A donor beside a square quantum well

An electron between hard walls at z = 0 and 1.5 has H = ½p² − 1/r, with r measured from z = −0.375 on the axis, in effective atomic units. In the continuum, enclose E, the lowest level with L_z = −1, measured from (2/9)π².

Bounds are rounded outwards (lower ones down, upper ones up), with the costs Δ rounded down, and θ and the lowest K up. Percentages come from the printed bounds, and the one after “at most” is rounded up.

With ρ the distance in the plane, 1/r ≤ 1/ρ gives the two-dimensional level n = 3/2, E ≥ −2/9.

Subband n is sin(nπz/1.5). The next six subbands, 2, 3, 4, 5, 6 and 7, cost 3, 8, 15, 24, 35 and 48 times (2/9)π² more than the lowest, or at least Δ = 6.57, 17.5, 32.8, 52.6, 76.7 and 105. Hydrogen's level n = 2 gives ⟨1/r⟩ ≤ √(2⟨K⟩)/2 for the whole kinetic energy K. The ratio of that bound to K's excess over the threshold falls as K grows. So in the higher subbands it is greatest at their lowest K, about 8.78, where it's √17.56/13.14 ≤ θ = 0.32. So 0.68Δ is left after the attraction. Let V(ρ) be the elements of 1/r from the lowest subband, with V₁ the diagonal one. Keeping that subband alone, the planar well of depth V₁ bounds E from above. Completing a square with each higher subband's remaining cost gives the deeper well W = V₁ + ΣV²/(0.68Δ), which bounds it from below. The table shows three of the V. Its W sums five, unrounded, and charges the rest of the variance to the sixth Δ.
ρ | 1/ρ | V₁ | V to 2 | V to 3 | V to 4 | variance of 1/r | W | 0.8/ρ + 0.045
0.06 | 16.7 | 0.948 | 0.25 | 0.076 | 0.044 | 0.070 | 0.962 | 13.4
0.1 | 10.0 | 0.944 | 0.24 | 0.074 | 0.043 | 0.068 | 0.958 | 8.05
0.2 | 5.00 | 0.929 | 0.23 | 0.067 | 0.038 | 0.061 | 0.941 | 4.05
0.3 | 3.33 | 0.905 | 0.22 | 0.057 | 0.032 | 0.051 | 0.916 | 2.71
0.6 | 1.67 | 0.808 | 0.15 | 0.028 | 0.016 | 0.024 | 0.813 | 1.38
1 | 1.00 | 0.671 | 0.088 | 0.0073 | 0.0062 | 0.0079 | 0.673 | 0.845
2 | 0.500 | 0.435 | 0.024 | −0.0011 | 0.0015 | 6.0e-4 | 0.435 | 0.445
3 | 0.333 | 0.311 | 0.0091 | −8.2e-4 | 6.2e-4 | 8.3e-5 | 0.311 | 0.312
6 | 0.167 | 0.164 | 0.0013 | −1.7e-4 | 1.0e-4 | 1.8e-6 | 0.164 | 0.178
10 | 0.100 | 0.0993 | 3.0e-4 | −4.0e-5 | 2.3e-5 | 9.1e-8 | 0.0993 | 0.125
The last column is proved to exceed W, so E ≥ −0.045 − 0.8²/(2·1.5²) ≥ −0.188. The mean squared separation along z is 2.25·(31/48 − 0.5/π²) ≈ 1.34, so far out V₁ ≈ 1/ρ − 0.670/ρ³.

Fine staircases put V₁'s level between −0.168231 and −0.168192, so E ≤ −0.168192. All the V² add up to the variance of 1/r in the lowest subband, so W's sum can stop after a few terms, with the remainder charged to the next Δ:
terms | next Δ | lower | gap/binding | seconds
0 | 6.57 | −0.168347 | 0.092% | 0.7
1 | 17.5 | −0.168345 | 0.091% | 0.6
2 | 32.8 | −0.168345 | 0.091% | 0.6
3 | 52.6 | −0.168345 | 0.091% | 0.6
5 | 105 | −0.168345 | 0.091% | 0.6
So one subband misses at most 0.091% of the binding energy, which is taken at the upper bound. The staircases' own error is 25% of the last gap.

The one-subband state has ⟨ρ⟩ ≈ 3.95 and ⟨V₁⟩ ≈ 0.287, and ⟨V²⟩/Δ is 4.9e-4/6.57 ≈ 7.5e-5 for 2, 6.3e-6/17.5 ≈ 3.6e-7 for 3, 3.2e-6/32.8 ≈ 9.8e-8 for 4, 2.3e-7/52.6 ≈ 4.4e-9 for 5 and 2.3e-7/76.7 ≈ 3.0e-9 for 6 (uncertified).

Moving the donor (at the centre only odd n couple):
its z | θ | lower | upper | gap/binding
0.75 | 0.18 | −0.214161 | −0.214023 | 0.064%
0.5625 | 0.32 | −0.211664 | −0.211360 | 0.14%
0.375 | 0.32 | −0.204869 | −0.204426 | 0.22%
0.1875 | 0.32 | −0.195739 | −0.195356 | 0.20%
0 | 0.32 | −0.186115 | −0.185838 | 0.15%
−0.375 | 0.32 | −0.168345 | −0.168192 | 0.091%